A one-dimensional cluster ABCD with contact forces

The real line holds one particle A of mass 1, one particle B of mass 1, one particle C of mass 2 and one particle D of mass 1. H = Σpᵢ²/2mᵢ + Σgᵢⱼδ(xᵢ − xⱼ) over six pairs (ħ = 1), where g(AB) = −1, g(AC) = −3, g(AD) = −1, g(BC) = −2, g(BD) = 1 and g(CD) = −1. Is ABCD stable, and where is the bottom E of its spectrum?

Decimal bounds, including those on the margin of stability, are rounded outwards (lower ones down, upper ones up). Percentages come from the printed bounds.

A pair of reduced mass μ has the cusp exp(−κ|x|), with κ = −μg: κ(AB) = 1 × 1/2 = 1/2, κ(AC) = 3 × 2/3 = 2, κ(AD) = 1 × 1/2 = 1/2, κ(BC) = 2 × 2/3 = 4/3, κ(BD) = −1 × 1/2 = −1/2 and κ(CD) = 1 × 2/3 = 2/3. So AB is bound at −½ × 1/2 × 1 = −1/4, AC is bound at −½ × 2 × 3 = −3, AD is bound at −½ × 1/2 × 1 = −1/4, BC is bound at −½ × 4/3 × 2 = −4/3 and CD is bound at −½ × 2/3 × 1 = −1/3.

Hall–Post: the internal kinetic energy is the sum of the pairs' relative ones with weights (mᵢ + mⱼ)/5, and each weight divides that pair's energy. Dropping the BD repulsion leaves E ≥ −(1/4)/(2/5) − 3/(3/5) − (1/4)/(2/5) − (4/3)/(3/5) − (1/3)/(3/5) = −325/36 ≥ −9.0278.

Barta: E is at least the least Hψ/ψ of any positive ψ. The product ψ of the six cusps cancels every δ, and decays in each gap at the rate a = Σκ of the pairs spanning it. With vᵢ = −∂ᵢ ln ψ/mᵢ, the twelve orderings up to reflection have
ordering | a | v | Hψ/ψ = −Σ½mv² | probability
ABCD | 3, 10/3, 2/3 | −3, −1/3, 4/3, 2/3 | −59/9 | 24/271
ABDC | 3, 10/3, 4 | −3, −1/3, −2/3, 2 | −79/9 | 4/271
ACBD | 3, 3, 2/3 | −3, 0, 7/3, 2/3 | −67/9 | 80/813
ACDB | 3, 3, 4/3 | −3, 0, 5/3, 4/3 | −61/9 | 40/813
ADBC | 3, 8/3, 4 | −3, 1/3, −4/3, 2 | −85/9 | 5/271
ADCB | 3, 8/3, 4/3 | −3, 1/3, 2/3, 4/3 | −53/9 | 15/271
BACD | 4/3, 10/3, 2/3 | −4/3, −2, 4/3, 2/3 | −44/9 | 54/271
BADC | 4/3, 10/3, 4 | −4/3, −2, −2/3, 2 | −64/9 | 9/271
BCAD | 4/3, 8/3, 2/3 | −4/3, −2/3, 2, 2/3 | −32/9 | 135/542
BDAC | 4/3, 3, 4 | −4/3, −5/3, −1, 2 | −61/9 | 10/271
CABD | 4, 3, 2/3 | −2, 1, 7/3, 2/3 | −67/9 | 20/271
CBAD | 4, 8/3, 2/3 | −2, 4/3, 2, 2/3 | −64/9 | 45/542
The least value, in ADBC, proves E ≥ −85/9 ≥ −9.4445. The probabilities go as 1/Πa, and averaging gives E ≤ −14054/2439 ≤ −5.7621.

The v need not be a gradient. Squaring ∂ᵢ + mᵢvᵢ proves E ≥ −max Σ½mv² whenever the separation speeds of two neighbours, before and after their exchange, add up to at least −2g: 2 for AB, 6 for AC, 2 for AD, 4 for BC, −2 for BD and 2 for CD. The optimum rounds to this, with v reversed and negated in mirror images.
ordering | v | Σ½mv²
ABCD | −2.68, −0.86, 1.29, 0.94 | 6.0669
ABDC | −2.45, −0.26, −0.66, 1.69 | 6.10895
ACBD | −2.81, 0.14, 1.99, 0.54 | 6.0935
ACDB | −2.91, 0.11, 1.61, 1.06 | 6.104
ADBC | −2.42, 0.45, −1.15, 1.55 | 6.0932
ADCB | −2.88, 0.02, 0.52, 1.82 | 6.074
BACD | −2, −1.82, 1.31, 1.19 | 6.08035
BADC | −1.56, −1.75, −0.31, 1.81 | 6.0722
BCAD | −2.18, −0.67, 2.2, 1.3 | 6.0901
BDAC | −1.04, −1.65, −1.09, 1.89 | 6.0682
CABD | −1.83, 1.22, 1.92, 0.53 | 6.07675
CBAD | −1.84, 0.65, 1.95, 1.08 | 6.0813
In BCAD, for instance, BC has 1.51 + 2.49 = 4 with CBAD, CA has 2.87 + 3.13 = 6 with BACD and AD has −0.9 + 2.9 = 2 with BCDA. Hence E ≥ −6.10895.

For an upper bound, let the rate in a gap depend freely on the two groups that it separates: a = 2.9 for A–BCD, 1.7 for B–ACD, 3.8 for C–ABD, 0.93 for D–ABC, 3.5 for AB–CD, 2.9 for AC–BD and 3 for AD–BC.
ordering | probability, rounded to sum to 1 | v | Σ½mv² | contacts Σga
ABCD | 0.0956 | −2.9, −0.6, 1.285, 0.93 | 6.469 | −2.9 − 7 − 0.93 = −10.83
ABDC | 0.0234 | −2.9, −0.6, −0.3, 1.9 | 8.040 | −2.9 + 3.5 − 3.8 = −3.2
ACBD | 0.1153 | −2.9, 0, 1.97, 0.93 | 6.578 | −8.7 − 5.8 + 0.93 = −13.57
ACDB | 0.0631 | −2.9, 0, 1.2, 1.7 | 6.370 | −8.7 − 2.9 + 1.7 = −9.9
ADBC | 0.0273 | −2.9, −0.1, −0.8, 1.9 | 8.140 | −2.9 + 3 − 7.6 = −7.5
ADCB | 0.0610 | −2.9, −0.1, 0.65, 1.7 | 6.078 | −2.9 − 3 − 3.4 = −9.3
BACD | 0.1630 | −1.7, −1.8, 1.285, 0.93 | 5.149 | −1.7 − 10.5 − 0.93 = −13.13
BADC | 0.0399 | −1.7, −1.8, −0.3, 1.9 | 6.720 | −1.7 − 3.5 − 3.8 = −9
BCAD | 0.1902 | −1.7, −0.65, 2.07, 0.93 | 4.442 | −3.4 − 9 − 0.93 = −13.33
BDAC | 0.0481 | −1.7, −1.2, −0.9, 1.9 | 6.180 | 1.7 − 2.9 − 11.4 = −12.6
CABD | 0.0880 | −1.9, 0.9, 1.97, 0.93 | 6.388 | −11.4 − 2.9 + 0.93 = −13.37
CBAD | 0.0851 | −1.9, 0.8, 2.07, 0.93 | 6.505 | −7.6 − 3 − 0.93 = −11.53
The unrounded entries give E ≤ −5.9453, and sums of 3, 8 and 24 such functions give −5.9743, −5.9881 and −5.9940 (0.90 s).

Against E ≤ −5.9940, relative gaps are 51% for Hall–Post, 58% for Barta and 1.5% for the unrounded v, whose bound is −6.0835 (20 ms). Dropping the BD repulsion lowers that to −6.661. Uncertified, the optimum's multipliers (and the trial state) give probability 0.144 (0.172) to BCAD, 0.132 (0.149) to BACD and 0.138 (0.126) to ACBD, the trial state's three likeliest orderings, while ⟨δ⟩ is 1.18 (1.19) for AB, 2.19 (2.18) for AC, 0.85 (0.80) for AD, 1.56 (1.56) for BC, 0.41 (0.51) for BD and 0.87 (0.86) for CD.

The same bound on the fragments gives thresholds of at least −5.4678 for D + ABC, at least −4.1310 for B + ACD, −3 for AC + BD, −19/12 for AD + BC, at least −1.4215 for A + BCD, −7/12 for AB + CD and at least −0.4445 for C + ABD. So ABCD is stable, by at least 0.5262, or about 8.8% of |E|.